The ground-state spin of Cu₇Cr₃ as a 10-site fragment of the face-centred cubic lattice

Sites 1, 4…9 are Cu²⁺ (s = 1/2); sites 2, 3, 10 are Cr³⁺ (s = 3/2). H = Σ J Sᵢ·Sⱼ over 19 bonds (model values, cm⁻¹):
J = 100 on 4–6, 4–7, 5–9, 6–7
J = 40 on 1–4, 1–5, 4–5, 4–9, 5–7, 5–8, 7–8, 7–9
J = 10 on 2–4, 2–7, 3–4, 3–6, 6–10, 7–10
J = −10 on 2–6
Without diagonalizing, which total spin from 0 to 8 has the least energy E(S)? M is the total Sᶻ.

Bounds are rounded outwards (lower ones down, upper ones up) unless marked “about”. Differences and the percentage come from the printed bounds.

Lieb–Mattis fails on the loop 1–4–5–1, with its 3 antiferromagnetic bonds. A best collinear state turns 4, 5, 7 down and frustrates 3–6, 4–5, 4–7, 5–7, 6–10, for an energy −232.5 + 2×60 = −112.5 and |M| = 5. Others tie with it at |M| = 1 and 2.

S(A) sums the spins on the sites A, and a ⊗ b → c gives the sizes of two spins and of their sum. In a coupled state Sᵢ acts as gᵢS(A) (projection theorem), with g = 1 at first. Joining A to B adds the energy K times the product S(A)·S(B), where K = Σ J gᵢgⱼ over the bonds between them:
  Align S(4,8) to 1: g = 1/2.
  S₁ with S(4,8), 1/2 ⊗ 1 → 1/2: product (0.75 − 0.75 − 2)/2 = −1, K = 40×(1/2) = 20, energy −20; g scales by (0.75 − 1)/0.75 = −1/3 and 4/3.
  S(1,4,8) with S₆, 1/2 ⊗ 1/2 → 1: product (2 − 0.75 − 0.75)/2 = 0.25, K = 100×(2/3) = 200/3, energy 50/3; g scales by 1/2 and 1/2.
  S₅ with S₉, 1/2 ⊗ 1/2 → 0: product (0 − 0.75 − 0.75)/2 = −0.75, K = 100, energy −75.
  S(1,4,6,8) with S₇, 1 ⊗ 1/2 → 1/2: product (0.75 − 2 − 0.75)/2 = −1, K = 100×(1/3) + 100×(1/2) + 40×(1/3) = 290/3, energy −290/3; g scales by (2 − 1)/0.75 = 4/3 and −1/3.
  S(1,4,6,7,8) with S₂, 1/2 ⊗ 3/2 → 2: product (6 − 0.75 − 3.75)/2 = 0.75, K = 10×(4/9) − 10×(2/3) + 10×(−1/3) = −50/9, energy −25/6; g scales by (0.75 + 0.75)/6 = 1/4 and 3/4.
  S(1,2,4,6,7,8) with S₃, 2 ⊗ 3/2 → 1/2: product (0.75 − 6 − 3.75)/2 = −4.5, K = 10×(1/9) + 10×(1/6) = 25/9, energy −12.5; g scales by (6 − 4.5)/0.75 = 2 and −1.
  S(1,2,3,4,6,7,8) with S₁₀, 1/2 ⊗ 3/2 → 1: product (2 − 0.75 − 3.75)/2 = −1.25, K = 10×(1/3) + 10×(−1/6) = 5/3, energy −25/12.
So min E ≤ −20 + 50/3 − 75 − 290/3 − 25/6 − 12.5 − 25/12 = −193.75, with S = 1 carried by S(1,2,3,4,6,7,8,10). A matrix-product state certifies E(0) ≤ −216.26. Any sector with a lower bound above that is out.

Split H − (406/3)M into solvable pieces, whose minima add up to a lower bound. M′ is a piece's own M:
  (10/3) S₁·S₄ − (10/3)M′ is least at 1/2 ⊗ 1/2 → 0: (10/3)×(−3/4) − (10/3)×0 = −5/2; likewise S₇·S₈
  −10 S₂·S₆ is least at 3/2 ⊗ 1/2 → 2: 10×(−3/4) = −15/2
  (8/3) S₄·S₆ − (8/3)M′ is least at 1/2 ⊗ 1/2 → 0: (8/3)×(−3/4) − (8/3)×0 = −2; likewise S₆·S₇
  10 S₄·S(1,2) − 25M′ is least at 1/2 ⊗ 2 → 3/2: 10×(−3/2) − 25×(3/2) = −105/2; likewise S₇·S(2,8)
  (80/3) S₄·S(1,6) − 40M′ is least at 1/2 ⊗ 1 → 1/2: (80/3)×(−1) − 40×(1/2) = −140/3; likewise S₇·S(6,8)
  (58/3) S₅·S(1,9) − 29M′ is least at 1/2 ⊗ 1 → 1/2: (58/3)×(−1) − 29×(1/2) = −203/6; likewise S₅·S(8,9)
  (62/3) S₅·S(1,8,9) − 38M′ is least at 1/2 ⊗ 3/2 → 1: (62/3)×(−5/4) − 38×1 = −383/6
  5 S(3,4,6)² − 25M′ is least at spin 3/2: 5×(15/4) − 25×(3/2) = −75/4; likewise S(6,7,10)²
  (1/3) S(4,5,9)² is least at spin 1/2: (1/3)×(3/4) = 1/4; likewise S(5,7,9)²
  (91/3) S(4,6,7)² is least at spin 1/2: (91/3)×(3/4) = 91/4
  (59/3) S(4,5,7,9)² − (118/3)M′ is least at spin 0: (59/3)×0 − (118/3)×0 = 0
Bonds in several pieces get their full J: 80/3 + 10 + 10/3 = 40 on 1–4; 62/3 + 58/3 = 40 on 1–5; 118/3 + 2/3 = 40 on 4–5, 4–9; 182/3 + 80/3 + 10 + 8/3 = 100 on 4–6; 182/3 + 118/3 = 100 on 4–7; 118/3 + 62/3 + 2×58/3 + 2×2/3 = 100 on 5–9 (and bonds equivalent by symmetry). The pieces' fields total 40 + 38 + 29 + 25 + 10/3 = 406/3 on 1, 8; 2×25 = 50 on 2; 25 on 3, 10; 40 + 118/3 + 2×25 + 10/3 + 8/3 = 406/3 on 4, 7; 118/3 + 38 + 2×29 = 406/3 on 5, 9; 2×40 + 2×25 + 2×8/3 = 406/3 on 6. The field missing on single spins costs at most (256/3)×(3/2) + 2×(331/3)×(3/2) = 459. Subtract the squares' s(s+1) terms, 725/4. The sum is −2×5/2 − 15/2 − 2×2 − 2×105/2 − 2×140/3 − 2×203/6 − 383/6 − 2×75/4 + 2×1/4 + 91/4 − 459 − 725/4 = −6005/6, so at M = S, E(S) ≥ −6005/6 + (406/3)S. That reaches −216.26 at S ≈ 5.80, and excludes S ≥ 6.

A moment bound minimizes ⟨H⟩ requiring only ⟨O†O⟩ ≥ 0 for spin polynomials O of a given degree (at degree 3, scalars and vectors on connected sites), and that S² acts as S(S+1) in the moments used. Optimality adds two facts about a sector's lowest state: ⟨[H, Sᵢ·Sⱼ×Sₖ]⟩ = 0, and ⟨[O, [H, O]]⟩ ≥ 0 for O = Σ c Sᵢ·Sⱼ. Certified bounds on E(S) (costs are for S = 0), with a dash where one wasn't run:
S | multiplets | degree 1 (27 moments, <0.1 s) ≥ | degree 2 (416, 0.3 s) ≥ | + optimality (416, 0.5 s) ≥ | + degree 3 (1812, 6 s) ≥ | trial ≤
0 | 104 | −355.82 | −218.66 | −217.89 | −216.29 | −216.26
1 | 270 | −360.20 | −220.01 | −218.87 | −216.09 | −215.71
2 | 334 | −359.40 | −220.07 | −218.94 | −215.49 | −215.05
3 | 294 | −356.65 | −219.37 | −218.28 | −214.52 | −214.16
4 | 198 | −352.25 | −217.82 | −216.80 | −212.96 | –
5 | 102 | −346.00 | −212.36 | – | – | –
The spins not listed are already excluded.

Degree 1 removes none; degree 2 removes S = 5; optimality removes none; degree 3 removes S = 1 to 4. E(0) is enclosed to 0.03 cm⁻¹ (0.014% of 216.26). So the ground state has S = 0, and not the collinear 1, 2 or 5. The lowest level of another spin lies between −216.09 + 216.26 = 0.17 and −215.71 + 216.29 = 0.58 cm⁻¹ higher. In H − hM, no higher spin crosses before h = 0.17 cm⁻¹, about 0.18 T at g = 2 (0.9337 cm⁻¹ per tesla).

Uncertified, symmetrized ⟨Sᵢ·Sⱼ⟩ at S = 0 in the last relaxation (trial state in brackets), for one bond of each symmetry class: −0.49 (−0.49) on 1–4, −0.17 (−0.17) on 1–5, −0.43 (−0.43) on 2–4, 0.62 (0.62) on 2–6, −0.02 (−0.01) on 3–4, −0.56 (−0.56) on 3–6, 0.09 (0.09) on 4–5, −0.30 (−0.30) on 4–6, −0.07 (−0.07) on 4–7, −0.12 (−0.12) on 4–9, −0.68 (−0.68) on 5–9.